Rydberg blockade on a 4×4 array, at detuning Δ = 3

16 atoms sit on a square grid of spacing 1:
  1  2  3  4
  5  6  7  8
  9 10 11 12
 13 14 15 16
A radius of 2.1 blockades 58 pairs. No such pair may be doubly excited. In units of half the Rabi frequency, H = −Σ σˣᵢ − Δk on the allowed configurations, where k counts excited atoms and Δ = 3. Bound the lowest energy E₀.

Bounds, including those on Hψ/ψ, ⟨k⟩ and the cliques' levels, are rounded outwards (lower ones down, upper ones up). Widths come from the printed bounds.

Keeping the blockade only inside the cliques {1,2,5,6}, {3,4,7,8}, {9,10,13,14}, {11,12,15,16} enlarges the space, which can only lower the energy. Each clique is then a superatom whose drive grows as √size, with lowest level −(3 + √(9 + 4×4))/2 = −4, so E₀ ≥ −4×4 = −16.

Off-diagonal elements are ≤ 0, so E₀ ≥ min Hψ/ψ for any ψ > 0 (Barta). The N(k) configurations with k excitations leave at most F(k) atoms free to be excited. Take ψ = 1ᵏ. Then Hψ/ψ (last column) is lowest for an excited set that leaves the most free:
k | N | such a set | its free atoms | F | −k − 3k − F ≥
0 | 1 | {} | {1…16} | 16 | −16
1 | 16 | {1} | {4,7,8,10…16} | 10 | −14
2 | 62 | {1,4} | {10,11,13,14,15,16} | 6 | −14
3 | 60 | {1,4,13} | {11,16} | 2 | −14
4 | 7 | {1,4,10,16} | {} | 0 | −16
So this ψ gives E₀ ≥ −16.00. From above, ψ = 5.1ᵏ weights the rows by N×26.01ᵏ, mostly k = 3 (24.5%) and k = 4 (74.5%). The unrounded weights give ⟨k⟩ ≥ 3.734, so E₀ ≤ −(3 + 2/5.1)⟨k⟩ ≤ −12.66.

Now let ψ be any function of k. Barta gives E₀ ≥ −14.67 if every ratio r(k) = ψ(k+1)/ψ(k) has F(k)r(k) ≤ 14.67 − 3k − k/r(k−1). Rounding each down:
  r(0) = 14.67/16 → 0.916
  r(1) = (14.67 − 3 − 1/0.916)/10 → 1.057
  r(2) = (14.67 − 6 − 2/1.057)/6 → 1.129
  r(3) = (14.67 − 9 − 3/1.129)/2 → 1.506
and finally 14.67 − 12 − 4/1.506 ≈ 0.014 ≥ 0. This is a tridiagonal eigenproblem with squared off-diagonals (k+1)F(k) = 16, 20, 18, 8. Rayleigh's upper bound replaces F(k) by its mean (k+1)N(k+1)/N(k), giving 16, 2²×62/16 ≈ 15.5, 3²×60/62 ≈ 8.71, 4²×7/60 ≈ 1.87.

Barta's and Rayleigh's bounds, each optimized separately, with parameters counted after symmetry and widths relative to the 1.7812 that driving provably gains below −12:
  ψ(k), from the two tridiagonal eigenvalues (4 parameters): [−14.6628, −12.8680], 101%
  a factor per excited atom (3 parameters): [−15.8923, −13.7490], 120%
  × a function of k (6 parameters): [−14.2571, −13.7516], 28%
  × a factor per free atom (9 parameters): [−13.9062, −13.7796], 7.1%
  × pair factors at distance 2 in the blockade graph (17 parameters): [−13.8042, −13.7810], 1.3%
  eigenvector (all 146 configurations): [−13.7813, −13.7812]

Eigenvectors also give E₀ ≥ −12.9136 at Δ = 2.75 and −14.6658 at 3.25. By concavity in Δ, the ground state's ⟨k⟩ lies between 4(13.7812 − 12.9136) = 3.4704 and 4(14.6658 − 13.7812) = 3.5384. So a measurement finds one of the 7 maximum independent sets with probability ≥ ⟨k⟩ − 3 ≥ 0.4704 (numerically 0.60).